Weighted clusters for the spin-1/2 Heisenberg model on a 1/4-depleted simple cubic lattice, J = (1, 0.6)

Spins 1/2 sit on an infinite simple cubic lattice with 1/4 of its sites removed. Its 3D cell has three sites (A, B, C), and B(1,0,0) is B shifted by (1,0,0) cells. Each cell's six bonds form two symmetry classes:
class 1, J₁ = 1: A–B, A–B(1,0,0), A–B(0,0,−1), A–B(1,0,−1) (making sheets)
class 2, J₂ = 0.6: A–C, A–C(0,1,0) (making chains)
H = Σ J Sᵢ·Sⱼ counts each bond once, with ħ = 1. Bound the ground-state energy per site, e.

Bounds are rounded outwards (lower ones down, upper ones up). Unless stated otherwise, gaps and percentages come from the printed numbers.

Let c₁, c₂ be the means of ⟨S·S⟩ over each class. Then e = (4/3)c₁ + 0.4 c₂. Adding angular momenta shows 4c₁ ≥ −3/2 on a four-arm star (A, B, B(1,0,0), B(0,0,−1), B(1,0,−1)) and 4c₁ + 2c₂ ≥ −2 on a six-arm star (A, B, C, B(1,0,0), B(0,0,−1), C(0,1,0), B(1,0,−1)). Multiplying by 2/15 and 0.2 and summing gives e ≥ −0.6000.

Any state bounds e from above. These repeat a unit along the given cell vectors, perhaps with commuting or disjoint gates on top, so that interval arithmetic can evaluate them on the infinite lattice.
optimized unit | repeated by | e ≤
three unentangled spins | (1,0,0) (0,1,0) (0,0,1) | −0.4333
three spins with 6 commuting gates exp(−iθSᶻSᶻ), one a bond, in local axes | (1,0,0) (0,1,0) (0,0,1) | −0.5336
one 16-site and two 1-site clusters | (2,1,−1) (1,−1,1) (0,1,1) | −0.5049
one 16-site and two 1-site clusters joined by three 4-site and two 3-site gates | (2,1,−1) (1,−1,1) (0,1,1) | −0.5353

For Anderson's cluster bound, spread one cell's total couplings, 4 for c₁ and 1.2 for c₂, over the matching terms in a cluster, to make an operator W. Averaged over its symmetry copies, ⟨W⟩ = 3e in the ground state, so e ≥ λ/3 for its lowest eigenvalue λ. The weights can be tuned, and other terms added with weights that cancel over equivalent places, since neither changes that average. These are six of 44 clusters tried with tuned weights, each the best trade-off of bound and simplicity in its size range, except V, picked as a weaker contrast:
I, a class-2 bond with three of its six neighbours: A, C, B, B(1,0,0), B(0,0,−1)
II, A with its six neighbours: A, C, C(0,1,0), B, B(1,0,0), B(0,0,−1), B(1,0,−1)
III, A with its six neighbours and four further sites: A, C, C(0,1,0), B, B(1,0,0), B(0,0,−1), B(1,0,−1), A(1,0,0), A(−1,0,0), A(0,0,1), A(0,0,−1)
IV, a class-1 bond with its eight neighbours and three further sites: A, B, A(−1,0,1), B(1,0,−1), A(−1,0,0), A(0,0,1), B(1,0,0), B(0,0,−1), B(−1,0,1), C, C(0,1,0), B(−1,0,0), B(0,0,1)
V, C with its two neighbours and ten further sites: C, A, A(0,−1,0), C(0,1,0), C(0,−1,0), B, B(1,0,0), B(0,−1,0), B(0,0,−1), B(1,−1,0), B(1,0,−1), B(0,−1,−1), B(1,−1,−1)
VI, a class-1 square with its twelve neighbours: A, B, A(−1,0,0), B(0,0,−1), A(0,0,1), A(0,0,−1), A(−1,0,1), A(−1,0,−1), B(1,0,0), B(−1,0,0), B(1,0,−1), B(−1,0,−1), C, C(−1,0,0), C(0,1,0), C(−1,1,0)

The table has certified lower bounds on e, with the number of free weights in brackets. The gap is from a row's best bound to the best trial state's energy, relative to that energy's magnitude, 0.5353.
cluster | sites | bonds by class | equal weights | tuned weights | added pair terms | added four-site terms | gap | seconds
I | 5 | 3+1 | −0.6506 | −0.6506 (1) | −0.6506 (2) | −0.6506 (3) | 22% | <0.1
II | 7 | 4+2 | −0.5855 | none free | none free | none free | 9.4% | <0.1
III | 11 | 12+2 | −0.6632 | −0.5841 (1) | none free | none free | 9.1% | 0.2
IV | 13 | 14+2 | −0.6294 | −0.5795 (8) | −0.5656 (26) | not run | 5.7% | 2
V | 13 | 8+4 | −0.5848 | −0.5848 (1) | −0.5842 (2) | −0.5842 (9) | 9.1% | 0.7
VI | 16 | 16+4 | −0.6353 | −0.5727 (3) | −0.5600 (12) | not run | 4.6% | 9
On VI, tuned weights close 63% of the gap from −0.6353 and added pair terms 13%.

Number the sites of VI from 1 to 16. Each row's terms share its weight evenly.
for | terms | equal weight | mean in a ground state of that W | tuned weight
c₁ | 1–2, 1–4, 2–3, 3–4 | 1 | −0.263 | 2
c₁ | 1–9, 1–11, 3–10, 3–12 | 1 | −0.265 | 1.5
c₁ | 2–5, 2–7, 4–6, 4–8 | 1 | −0.355 | 0.4
c₁ | 5–9, 6–11, 7–10, 8–12 | 1 | −0.564 | 0.1
c₂ | 1–13, 1–15, 3–14, 3–16 | 1.2 | −0.382 | 1.2
Equal weights let c₁ be −0.564 on 5–9 but −0.263 on the equivalent 1–2. Tuning gives these two terms the weights 0.025 and 0.50, and both means become −0.339 in a mixture of the tuned W's lowest states. For total Sᶻ = 0, 1, 2, 3, 4, W's lowest levels are −1.7182, −1.7182, −1.7182, −1.6794, −1.6253, and no other sector goes below the least of them. With these rounded weights, interval Cholesky factorization proves W ≥ −1.7183, so e ≥ −0.5728. The table's −0.5727 comes from a separate certificate, with the weights tuned to seven decimals.

That optimum still tells apart operators that the lattice makes equivalent. Added terms equalize the sets (a), (b) and (c) in turn, each the best of up to four tried, using four of the nine further free weights.
set | added terms | mean just before its turn | weight
(a) | S·S on 1–3 | 0.192 | −0.59
(a) | S·S on 1–5, 1–6, 3–7, 3–8 | 0.232 | 0.6
(a) | S·S on 5–7, 6–8 | 0.247 | −0.01
(b) | S·S on 2–13, 2–14, 2–15, 2–16, 4–13, 4–14, 4–15, 4–16 | 0.225 | −0.81
(b) | S·S on 9–13, 9–15, 10–14, 10–16, 11–13, 11–15, 12–14, 12–16 | 0.243 | 0.81
(c) | S·S on 1–14, 1–16, 3–13, 3–15 | −0.209 | 0.08
(c) | S·S on 5–13, 5–15, 6–13, 6–15, 7–14, 7–16, 8–14, 8–16 | −0.245 | −0.08
The five earlier weights are now 1.84, 1.53, 0.57, 0.06, 1.2. With this rounding, W ≥ −1.6879, so e ≥ −0.5627, a gain of 0.0101. With unrounded weights, the three steps bring 59.2%, 36.4% and 4.4% of the gain. The table's −0.5600 comes from a separate certificate, with all twelve free weights tuned to seven decimals.

The best lower bound is the table's entry for VI with added pair terms, whose certificate isn't printed. So −0.5600 ≤ e ≤ −0.5353, which is 0.1020 to 0.1267 below the unentangled state's −0.4333. Quantum Monte Carlo on 1152 sites at temperature 1/40 gives an uncertified −0.5454 ± 0.0001, 59% of the way from the lower bound to the upper.
uncertified mean | optimum of cluster VI | best trial state | difference × coefficient in e
c₁ | −0.3301 | −0.3166 | 0.0180
c₂ | −0.2994 | −0.2830 | 0.0066
The last column adds up to 0.0246, which differs from cluster VI's gap of 0.0247 owing to rounding.

Retuning cluster IV, without added terms, at other values of J₂ gives these bounds, beside its uncertified means:
J₂ | e ≥ | c₁ | c₂
0 | −0.4813 | −0.36 | 0.0001
0.2 | −0.5071 | −0.36 | −0.23
0.4 | −0.5411 | −0.35 | −0.27
0.8 | −0.6213 | −0.34 | −0.32
1 | −0.6658 | −0.33 | −0.34
1.4 | −0.7618 | −0.31 | −0.38
Used as a trial state at another J₂, the original ground state has energy e + ((2/3)c₂)(J₂ − 0.6), which can't be below that row's bound. Since e ≤ −0.5353, J₂ = 1.4 gives c₂ ≥ (−0.7618 + 0.5353)/(8/15) ≥ −0.425 and J₂ = 0 gives c₂ ≤ (−0.4813 + 0.5353)/(−0.4) ≤ −0.135.